Contact forces on a line: energy bounds for ABC with masses 1 : 3 : 6

Particles on a continuous line, at zero total momentum, have H = Σpᵢ²/2mᵢ − Σgᵢⱼ δ(xᵢ − xⱼ), with ħ = 1, masses m_A = 1, m_B = 3 and m_C = 6, and couplings g_AC = 4, g_BC = 1 and g_AB = 1, 2 or 5. Bound the bottom E of the spectrum of ABC, and test its stability.

Bounds given as decimals are rounded outwards (lower ones down, upper ones up), and decimal values of ε down. Percentages come from the printed numbers.

Pairs. If the kinetic energy is shared out as Σaᵢⱼpᵢⱼ², with pᵢⱼ conjugate to xᵢ − xⱼ, each attractive pair contributes at least −g²/4a. With μ the reduced mass, the naive a = 1/(4μ) drops the pairs' overall motion, and Hall and Post's a = (mᵢ + mⱼ)/(2μΣm) does not. Their optimized version also mixes spectators' momenta into each pᵢⱼ (particles are numbered alphabetically). Percentages are gaps to the best upper bound, relative to its size.
For g_AB = 1, the attractive pairs AB, AC and BC get a = (1/3, 7/24, 1/8) and E ≥ −3/4 − 96/7 − 2 = −461/28 (72%), or a = (4/15, 49/120, 9/40) and E ≥ −15/16 − 480/49 − 10/9 ≥ −11.845 (24%). With p₁₂ = (p₁ − p₂)/2 + (1/10)p₃, p₁₃ = (p₁ − p₃)/2 − (3/10)p₂ and p₂₃ = (p₂ − p₃)/2 − (5/14)p₁, the shares can be a = (0.20184, 0.54786, 0.15542), rounded down, and E ≥ −10.149 (6.3%).
For g_AB = 2, the attractive pairs AB, AC and BC get a = (1/3, 7/24, 1/8) and E ≥ −3 − 96/7 − 2 = −131/7 (58%), or a = (4/15, 49/120, 9/40) and E ≥ −15/4 − 480/49 − 10/9 ≥ −14.66 (24%). With p₁₂ = (p₁ − p₂)/2, p₁₃ = (p₁ − p₃)/2 − (1/4)p₂ and p₂₃ = (p₂ − p₃)/2 − (1/4)p₁, the shares can be a = (0.3066, 0.4977, 0.1422), rounded down, and E ≥ −13.06 (10%).
For g_AB = 5, the attractive pairs AB, AC and BC get a = (1/3, 7/24, 1/8) and E ≥ −75/4 − 96/7 − 2 = −965/28 (53%), or a = (4/15, 49/120, 9/40) and E ≥ −375/16 − 480/49 − 10/9 ≥ −34.35 (52%). With p₁₂ = (p₁ − p₂)/2 − (1/12)p₃, p₁₃ = (p₁ − p₃)/2 − (1/12)p₂ and p₂₃ = (p₂ − p₃)/2, the shares can be a = (0.51191, 0.38559, 0.094182), rounded down, and E ≥ −25.24 (12%).

Orderings. Cut space into the orderings of the particles, and split each contact's g into shares y and y′ for the two orderings that meet there. In one ordering, give the particles numbers u that step up by y from left to right. Completing the squares |∂ᵢΨ + 2mᵢuᵢΨ|², with Σmu shifted to 0, absorbs those shares and leaves the energy ε = −2[Σmu² − (Σmu)²/Σm], so E ≥ min ε. One choice is y = g/2. Another is Barta's, 2mᵢuᵢ = −∂ᵢ ln ψ for ψ = exp(−Σκᵢⱼ|xᵢ − xⱼ|) with κ = μg, and then ε is ψ's local energy. Mirror images are counted together.
For g_AB = 1, κ = 3/4 (AB), 24/7 (AC) and 2 (BC).
ordering | ε for y = g/2 | 2mu from ψ | its ε
ABC | −9/4 | −117/28, −5/4, 38/7 | −641/56
ACB | −189/20 | −117/28, 10/7, 11/4 | −569/56
BAC | −549/20 | −11/4, −75/28, 38/7 | −409/56
Halving is limited by BAC, where u = (0, 1/2, 5/2) and E ≥ −2[151/4 − (31/2)²/10] = −549/20 (187%). Barta's choice is limited by ABC, and gives E ≥ −641/56 (20%).
For g_AB = 2, κ = 3/2 (AB), 24/7 (AC) and 2 (BC).
ordering | ε for y = g/2 | 2mu from ψ | its ε
ABC | −21/5 | −69/14, −1/2, 38/7 | −205/14
ACB | −189/20 | −69/14, 10/7, 7/2 | −201/14
BAC | −189/5 | −7/2, −27/14, 38/7 | −89/14
Halving is limited by BAC, where u = (0, 1, 3) and E ≥ −2[55 − 19²/10] = −189/5 (219%). Barta's choice is limited by ABC, and gives E ≥ −205/14 (24%).
For g_AB = 5, κ = 15/4 (AB), 24/7 (AC) and 2 (BC).
ordering | ε for y = g/2 | 2mu from ψ | its ε
ABC | −309/20 | −201/28, 7/4, 38/7 | −1609/56
ACB | −189/20 | −201/28, 10/7, 23/4 | −1761/56
BAC | −1629/20 | −23/4, 9/28, 38/7 | −449/56
Halving is limited by BAC, where u = (0, 5/2, 9/2) and E ≥ −2[511/4 − (59/2)²/10] = −1629/20 (261%). Barta's choice is limited by ACB, and gives E ≥ −1761/56 (40%).

Best shares. Maximizing min ε, with y + y′ ≥ g at each contact, is a convex problem, whose solution is rounded here. The last column compares its multipliers with the orderings' probabilities in the best one-term trial state, each rounded so that they add up to 1. For g_AB = 1:
ordering | y | ε | probability
ABC | 1.742, 0.591 | −9.610 | 0.272 / 0.242
ACB | 2.091, 0.409 | −9.599 | 0.450 / 0.445
BAC | −0.742, 1.909 | −9.607 | 0.278 / 0.313
So E ≥ −9.610, and with six decimals in y, E ≥ −9.604 (0.54%, 0.05 s).
For g_AB = 2:
ordering | y | ε | probability
ABC | 2.16, 0.49 | −12.10 | 0.311 / 0.279
ACB | 2.3, 0.51 | −12.03 | 0.434 / 0.408
BAC | −0.16, 1.7 | −12.03 | 0.255 / 0.313
So E ≥ −12.10, and with six decimals in y, E ≥ −12.05 (1.8%, 0.02 s).
For g_AB = 5:
ordering | y | ε | probability
ABC | 3.41, 0.25 | −23.28 | 0.368 / 0.341
ACB | 3.17, 0.75 | −23.31 | 0.386 / 0.332
BAC | 1.59, 0.83 | −23.43 | 0.246 / 0.327
So E ≥ −23.43, and with six decimals in y, E ≥ −23.33 (3.5%, 0.02 s).

Upper bounds. The state exp(−Σ c × gap between neighbours) is continuous if each rate c depends only on the two groups that the gap separates, and an ordering then has weight Π1/c, as does its mirror image.
For g_AB = 1, ψ has c = 117/28 (A|BC), 11/4 (B|AC) and 38/7 (C|AB), and the weighted mean of its ε gives E ≤ −9.480. Rates (4, 3.1, 5.7) give −9.529, and a sum of six such terms gives −9.552 (0.6 s).
For g_AB = 2, ψ has c = 69/14 (A|BC), 7/2 (B|AC) and 38/7 (C|AB), and the weighted mean of its ε gives E ≤ −11.58. Rates (4.6, 4.1, 6) give −11.76, and a sum of six such terms gives −11.84 (0.5 s).
For g_AB = 5, ψ has c = 201/28 (A|BC), 23/4 (B|AC) and 38/7 (C|AB), and the weighted mean of its ε gives E ≤ −21.43. Rates (6.6, 6.9, 6.7) give −22.23, and a sum of six such terms gives −22.54 (1.0 s).

Result. The same method bounds the fragments, whose energies are the break-up thresholds. For g_AB = 1, −9.604 ≤ E ≤ −9.552. The thresholds obey E(AC) ≥ −48/7, E(BC) ≥ −1 and E(AB) ≥ −3/8, so ABC is stable by at least 2.6. For g_AB = 2, −12.05 ≤ E ≤ −11.84. The thresholds obey E(AC) ≥ −48/7, E(AB) ≥ −3/2 and E(BC) ≥ −1, so ABC is stable by at least 4.9. For g_AB = 5, −23.33 ≤ E ≤ −22.54. The thresholds obey E(AB) ≥ −75/8, E(AC) ≥ −48/7 and E(BC) ≥ −1, so ABC is stable by at least 13.